Anderson's cluster bound for the quantum Blume–Capel model on the infinite kagome lattice

Each site is bonded to its four nearest neighbours. For spins 1, H = Σ J SᵢᶻSⱼᶻ + Σ D (Sᵢᶻ)² − Σ h Sᵢˣ. Enclose the ground-state energy per site, e₀, for
  (a) J = −1; D = 2; h = 3
  (b) J = −1; D = 2; h = 2
  (c) J = −1; D = 1; h = 3

Bounds are rounded outwards (lower ones down, upper ones up). Percentages come from the rounded numbers as printed.

(a) The lattice contains a triangle, with bonds 1–2, 1–3, 2–3. Let K be the same model on this cluster, with J = −2; D = 2; h = 3. Its couplings total ΣJ = −6, ΣD = 6, Σh = 9, which is what H has for 3 sites, counting half of each bond at a site. The lattice's symmetries reach every site and every bond, so all copies of K add up to a multiple of H. Hence e₀ is at least K's lowest level divided by that number of sites.

To avoid roots, write each coefficient as ψ times √2 for every site with Sᶻ = 0. No off-diagonal element is positive, so by Perron–Frobenius some ground state is nonnegative and has every symmetry. Up to the site permutations (1 2 3) and (1 2), and flipping all spins, the amplitudes (with their weights) are ψ₁ on ↑↑↑ (2), ψ₂ on ↑↑0 (12), ψ₃ on ↑↑↓ (6), ψ₄ on ↑00 (24), ψ₅ on ↑0↓ (12), ψ₆ on 000 (8). The weight w counts the configurations that share an amplitude, times 2 for each site with Sᶻ = 0. K is symmetric for the squared norm Σ wψ², and ⟨K⟩ = Σ wψ(Kψ)/Σ wψ². On the amplitudes, K acts as
  (Kψ)₁ = −9ψ₂
  (Kψ)₂ = −(3/2)ψ₁ + 2ψ₂ − (3/2)ψ₃ − 6ψ₄
  (Kψ)₃ = −3ψ₂ + 8ψ₃ − 6ψ₅
  (Kψ)₄ = −3ψ₂ + 2ψ₄ − 3ψ₅ − 3ψ₆
  (Kψ)₅ = −3ψ₃ − 6ψ₄ + 6ψ₅
  (Kψ)₆ = −9ψ₄
For any positive ψ, the lowest level is a weighted average of the entry-by-entry ratios Kψ/ψ, as the overlap of ψ with that nonnegative ground state shows. So the least ratio is a lower bound (Barta). ψ = (79, 59, 26, 59, 34, 79) gives Kψ = (−531, −787/2, −173, −398, −228, −531), so e₀ ≥ (−398/59)/3 = −398/177 ≥ −2.2486.

For an upper bound, give every site the unnormalized amplitudes (3, 4√2, 3) on ↑, 0, ↓, with ⟨Sᶻ⟩ = 0, ⟨(Sᶻ)²⟩ = 9/25 and ⟨Sˣ⟩ = 24/25. With 2 bonds per site, e₀ ≤ 2·(9/25) − 3·(24/25) = −2.16.

Hence −2.2486 ≤ e₀ ≤ −2.16, a gap of 2.5% of the trial energy's depth below the spectrum's mean (at 4/3).

(b) The lattice contains a triangle, with bonds 1–2, 1–3, 2–3. Let K be the same model on this cluster, with J = −1; D = 1; h = 1. Its couplings total ΣJ = −3, ΣD = 3, Σh = 3, which is what H has for 3/2 sites.

Now
  (Kψ)₁ = −3ψ₂
  (Kψ)₂ = −(1/2)ψ₁ + ψ₂ − (1/2)ψ₃ − 2ψ₄
  (Kψ)₃ = −ψ₂ + 4ψ₃ − 2ψ₅
  (Kψ)₄ = −ψ₂ + ψ₄ − ψ₅ − ψ₆
  (Kψ)₅ = −ψ₃ − 2ψ₄ + 3ψ₅
  (Kψ)₆ = −3ψ₄
ψ = (69, 45, 15, 46, 22, 70) gives Kψ = (−135, −89, −29, −91, −41, −138), so e₀ ≥ (−91/46)/(3/2) = −91/69 ≥ −1.3189.

For an upper bound, give every site the unnormalized amplitudes (2, 3√2, 2) on ↑, 0, ↓, with ⟨Sᶻ⟩ = 0, ⟨(Sᶻ)²⟩ = 4/13 and ⟨Sˣ⟩ = 12/13. With 2 bonds per site, e₀ ≤ 2·(4/13) − 2·(12/13) = −16/13 ≤ −1.2307.

Hence −1.3189 ≤ e₀ ≤ −1.2307, a gap of 3.4% of the trial energy's depth below the spectrum's mean (at 4/3).

(c) The lattice contains a triangle, with bonds 1–2, 1–3, 2–3. Let K be the same model on this cluster, with J = −2; D = 1; h = 3. Its couplings total ΣJ = −6, ΣD = 3, Σh = 9, which is what H has for 3 sites.

Now
  (Kψ)₁ = −3ψ₁ − 9ψ₂
  (Kψ)₂ = −(3/2)ψ₁ − (3/2)ψ₃ − 6ψ₄
  (Kψ)₃ = −3ψ₂ + 5ψ₃ − 6ψ₅
  (Kψ)₄ = −3ψ₂ + ψ₄ − 3ψ₅ − 3ψ₆
  (Kψ)₅ = −3ψ₃ − 6ψ₄ + 4ψ₅
  (Kψ)₆ = −9ψ₄
ψ = (76, 43, 20, 34, 22, 38) gives Kψ = (−615, −348, −161, −275, −176, −306), so e₀ ≥ (−348/43)/3 = −116/43 ≥ −2.6977.

For an upper bound, give every site the unnormalized amplitudes (4, 4√2, 3) on ↑, 0, ↓, with ⟨Sᶻ⟩ = 7/57, ⟨(Sᶻ)²⟩ = 25/57 and ⟨Sˣ⟩ = 56/57. With 2 bonds per site, e₀ ≤ −2·(7/57)·(7/57) + 25/57 − 3·(56/57) = −8249/3249 ≤ −2.5389.

Hence −2.6977 ≤ e₀ ≤ −2.5389, a gap of 5.0% of the trial energy's depth below the spectrum's mean (at 2/3).